The mixture A₄B₄C in a one-dimensional trap, with Gaussian forces

Four bosons A of mass 3, four bosons B of mass 2 and one particle C of mass 6 move in ℝ, each with p²/2m + ½mx² (ħ = ω = 1). A pair at distance r has V = 0.5 exp(−r²/2.25) for AA, V = −exp(−r²/2.25) for AB, V = −2 exp(−r²/2.25) for AC, V = exp(−r²/2.25) for BB and V = exp(−r²/2.25) for BC. E is the ground-state energy.

Bounds, including those on the pairs' levels, are rounded outwards (lower ones down, upper ones up). The gap and percentages come from the printed numbers.

The total mass is 12 + 8 + 6 = 26. Post's identity makes H − 1/2 a sum of pair terms ½wp² + ½kr² + V, with k = mm′/26 and w = (m + m′)²/(26mm′). Bazley's projection certifies their levels.
pair | number | k | w | √(wk) | first order | level ≥
AA | 6 | 9/26 | 2/13 | 0.2308 | 0.1154 + 0.4392 | 0.5382
AB | 16 | 3/13 | 25/156 | 0.1923 | 0.0962 − 0.8542 | −0.7986
AC | 4 | 9/13 | 9/52 | 0.3462 | 0.1731 − 1.8091 | −1.6832
BB | 6 | 2/13 | 2/13 | 0.1538 | 0.0769 + 0.8321 | 0.6122
BC | 4 | 6/13 | 8/39 | 0.30769 | 0.1538 + 0.8783 | 0.9688
So E ≥ 0.5 + 6 × 0.5382 − 16 × 0.7986 − 4 × 1.6832 + 6 × 0.6122 + 4 × 0.9688 = −8.2328.

The internal kinetic energy of A₄ and B₄ can be reshared, since any normalized mix of pᵢ − P/N, pⱼ − P′/N′ and two species' relative momentum is conjugate to r, with P and P′ their total momenta. A share s from N bosons of total mass M gives like pairs w = 4s/M, and n unlike pairs √w = Σ√(s(N − 1)²/Mn) + √((M + M′)²/26MM′n). A gives 0.02 (was 6/13) to AA, 0.608 (was 4/13) to AB and 0.372 (was 3/13) to AC; B gives 0.675 (was 6/13) to AB, 0.303 (was 4/13) to BB and 0.022 (was 3/13) to BC (0.68 s to optimize).
pair | w, rounded down | √(wk) | first order | level ≥
AA | 0.02 × 1/3 ≥ 0.0066666 | 0.04804 | 0.0240 + 0.4853 | 0.4974
AB | [√(0.608 × 3/64) + √(0.675 × 9/128) + √(25/2496)]² ≥ 0.23693 | 0.2338 | 0.1169 − 0.8304 | −0.7576
AC | [√(0.372 × 3/16) + √(9/208)]² ≥ 0.22289 | 0.3928 | 0.1964 − 1.7873 | −1.6420
BB | 0.303 × 1/2 ≥ 0.15150 | 0.15267 | 0.0763 + 0.8330 | 0.6112
BC | [√(0.022 × 9/32) + √(49/1248)]² ≥ 0.076623 | 0.18805 | 0.0940 + 0.9201 | 0.9413
Now E ≥ 0.5 + 6 × 0.4974 − 16 × 0.7576 − 4 × 1.6420 + 6 × 0.6112 + 4 × 0.9413 = −7.7728.

From above take exp(−½Σar²), with a = 0.27 for AA, 0.44 for AB, 1.2 for AC, −0.038 for BB and 0.28 for BC. A pair has ⟨r²⟩ = (1/2)R and ⟨exp(−r²/2.25)⟩ = (1 + R/2.25)^(−1/2), where R is its resistance in a network of conductances a. Modes within A have stiffness 4 × 0.27 + 4 × 0.44 + 1 × 1.2 = 4.04 and within B have stiffness 4 × 0.44 − 4 × 0.038 + 1 × 0.28 = 1.888. Energies are rounded up.
pair | R | (1/4)a(1/m + 1/m′) | (1/4)kR | ⟨V⟩ | all such pairs
AA | 2/4.04 ≈ 0.4950 | 0.0450 | 0.0429 | 0.4527 | 3.2436
AB | (3/4)/4.04 + (3/4)/1.888 + 1/7.948 ≈ 0.7087 | 0.0917 | 0.0409 | −0.8720 | −11.8304
AC | (3/4)/4.04 + 1/5.766 ≈ 0.3591 | 0.1500 | 0.0622 | −1.8572 | −6.5800
BB | 2/1.888 ≈ 1.059 | −0.0095 | 0.0408 | 0.8246 | 5.1354
BC | (3/4)/1.888 + 1/3.974 ≈ 0.64888 | 0.0467 | 0.0749 | 0.8811 | 4.0108
With the centre of mass, E ≤ −5.5206.

So −7.7728 ≤ E ≤ −5.5206. The gap 2.2522 is 6.9% of the trial state's Σ|⟨V⟩| = 32.6, and resharing closed 17% of Post's. Gaussians of the unrounded widths overshoot the reshared levels by totals of 0.0094 for AA, 0.1613 for AB, 0.0087 for AC, 1.7397 for BB and 0.1769 for BC, leaving 0.1562 for the trial state's extra kinetic energy and rounding. Attraction wins, as E is below the free 4.5. Without the trap this state has internal energy −7.725 or less, so some of the atoms bind by themselves.

Changing only AB gives:
V for AB | A's share to AB | Post | reshared | upper
exp(−r²/2.25) | 0.352 | 16.581 | 16.869 | 19.425
−0.5 exp(−r²/2.25) | 0.488 | −0.956 | −0.618 | 1.331
−2 exp(−r²/2.25) | 0.737 | −23.105 | −22.361 | −19.769